⁶⁸Ge in Elliott's model with Majorana exchange and spin–orbit coupling: Casimir bounds

⁶⁸Ge is modelled as twelve protons and 16 neutrons in the pf shell, a finite basis of ten oscillator orbitals, outside ⁴⁰Ca. In MeV,
H = −0.02 Q·Q − 0.2 M − Σl·s,
where Q = Σ √(16π/5) r²Y₂ is Elliott's quadrupole operator within the shell (oscillator length 1), M sums the exchange of positions over all pairs, and Σl·s is the spin–orbit coupling. Bound the ground-state energy E.

Bounds are rounded outwards (lower ones down, upper ones up). Gaps come from the printed numbers.

E is at least the sum of the terms' separate minima, which group theory bounds. Q·Q = 4C − 3L(L + 1) ≤ 4C, with the SU(3) Casimir C = λ² + μ² + λμ + 3λ + 3μ. The orbital symmetry is a Young diagram of 28 boxes, with at most four columns (for the four spin–isospin states), the first two holding at least 16. Its greatest C comes from giving its rows to orbitals (n_z, n_x, n_y) in an extreme order, with λ = Σ(n_z − n_x) and μ = Σ(n_x − n_y). For [4 4 4 4 4 4 2 2],
4·(3,0,0) + 4·(2,1,0) + 4·(2,0,1) + 4·(1,2,0) + 4·(1,1,1) + 4·(0,3,0) + 2·(1,0,2) + 2·(0,2,1) = (38, 32, 14), so (λ, μ) = (6, 18) and C = 540.
Another order gives 4·(3,0,0) + 4·(2,1,0) + 4·(2,0,1) + 4·(1,2,0) + 4·(1,1,1) + 4·(1,0,2) + 2·(0,3,0) + 2·(0,2,1) = (40, 26, 18), so (λ, μ) = (14, 8) and C = 438.
M is fixed by the diagram, as pairs in a row minus pairs in a column: 38 − 86 = −48.
The best eight of the 30 diagrams are:
diagram | quanta | (λ, μ) | C | M | −0.08 C − 0.2 M
[4 4 4 4 4 4 2 2] | (38, 32, 14) | (6, 18) | 540 | −48 | −33.6
[4 4 4 4 4 4 2 1 1] | 4·(3,0,0) + 4·(2,1,0) + 4·(1,2,0) + 4·(2,0,1) + 4·(0,3,0) + 4·(1,1,1) + 2·(0,2,1) + (1,0,2) + (0,1,2) = (37, 33, 14) | (4, 19) | 522 | −50 | −31.76
[4 4 4 4 4 3 3 2] | 4·(3,0,0) + 4·(2,1,0) + 4·(1,2,0) + 4·(2,0,1) + 4·(0,3,0) + 3·(1,1,1) + 3·(0,2,1) + 2·(1,0,2) = (37, 33, 14) | (4, 19) | 522 | −50 | −31.76
[4 4 4 4 4 3 3 1 1] | 4·(3,0,0) + 4·(2,1,0) + 4·(1,2,0) + 4·(2,0,1) + 4·(0,3,0) + 3·(1,1,1) + 3·(0,2,1) + (1,0,2) + (0,1,2) = (36, 34, 14) | (2, 20) | 510 | −52 | −30.4
[4 4 4 4 4 3 2 2 1] | 4·(3,0,0) + 4·(2,1,0) + 4·(1,2,0) + 4·(2,0,1) + 4·(0,3,0) + 3·(1,1,1) + 2·(0,2,1) + 2·(1,0,2) + (0,1,2) = (37, 32, 15) | (5, 17) | 465 | −54 | −26.4
[4 4 4 4 3 3 3 3] | 4·(3,0,0) + 4·(2,1,0) + 4·(1,2,0) + 4·(0,3,0) + 3·(2,0,1) + 3·(1,1,1) + 3·(0,2,1) + 3·(1,0,2) = (36, 33, 15) | (3, 18) | 450 | −54 | −25.2
[4 4 4 4 3 3 3 2 1] | 4·(3,0,0) + 4·(2,1,0) + 4·(1,2,0) + 4·(0,3,0) + 3·(2,0,1) + 3·(1,1,1) + 3·(0,2,1) + 2·(1,0,2) + (0,1,2) = (35, 34, 15) | (1, 19) | 441 | −57 | −23.88
[4 4 4 4 4 4 1 1 1 1] | 4·(3,0,0) + 4·(2,1,0) + 4·(2,0,1) + 4·(1,2,0) + 4·(1,1,1) + 4·(0,3,0) + (1,0,2) + (0,2,1) + (0,1,2) + (0,0,3) = (37, 31, 16) | (6, 15) | 414 | −54 | −22.32

Next, l·s is 3/2 in f7/2, 1/2 in p3/2, −1 in p1/2 and −2 in f5/2. Filling in that order with protons and with neutrons, Σl·s ≤ [8·(3/2) + 4·(1/2)] + [8·(3/2) + 4·(1/2) + 2·(−1) + 2·(−2)] = 22. Together, E ≥ −33.6 − 1·22 = −55.6 MeV.

The density-matrix conditions DQG (⟨O†O⟩ ≥ 0 for O quadratic in the nucleon operators) and T1, T2 (⟨O†O + OO†⟩ ≥ 0 for cubic O), averaged over isospin with ⟨T²⟩ ≥ 6, treat the terms together. The caps Q·Q ≤ 2160, M ≤ −48 and Σl·s ≤ 22 can be added to them. Gaps to the best upper bound are shares of the quadrupole energy's cap, 43.2 MeV, and the relaxations' means are uncertified.
method | bound | gap | ⟨Q·Q⟩ | ⟨M⟩ | ⟨Σl·s⟩ | time
separate minima | ≥ −55.60 | 51% | – | – | – | –
DQG | ≥ −56.28 | 53% | 3166.95 | −46.86 | 2.31 | 0.5 s
DQG, caps | ≥ −45.17 | 27% | 2160.00 | −49.86 | 11.94 | 0.4 s
DQG, T1, T2 | ≥ −42.70 | 22% | 2369.77 | −47.13 | 4.73 | 33 s
DQG, T1, T2, caps | ≥ −41.70 | 19% | 2160.00 | −48.44 | 8.19 | 29 s
Hartree–Fock | ≤ −33.37 | – | 1916.71 | −49.23 | 4.89 | 0.5 s

The DQG optimum exceeds Q·Q's cap by 1006.95 and M's cap by 1.14. Adding one cap alone raises its bound to −45.17 for Q·Q and −56.16 for M, and the other changes nothing to these digits. With T1 and T2, the optimum exceeds Q·Q's cap by 209.77 and M's cap by 0.87. Bounding only the mean of T² admits states of lower isospin, for which these caps needn't hold. In the best trial state, the terms fall short of their caps by 0.02·(2160 − 1916.71) ≈ 4.87 MeV (Q·Q), 0.2·(−48 − (−49.23)) ≈ 0.25 MeV (M) and 1·(22 − 4.89) ≈ 17.11 MeV (Σl·s). In all, −41.70 ≤ E ≤ −33.37 MeV, with the lower bound from the row for DQG, T1, T2 and caps, whose own certificate isn't printed. Since no other term can pass its cap, the ground state has ⟨Q·Q⟩ ≥ (33.37 − 0.2·(−48) − 1·22)/0.02 ≥ 1048.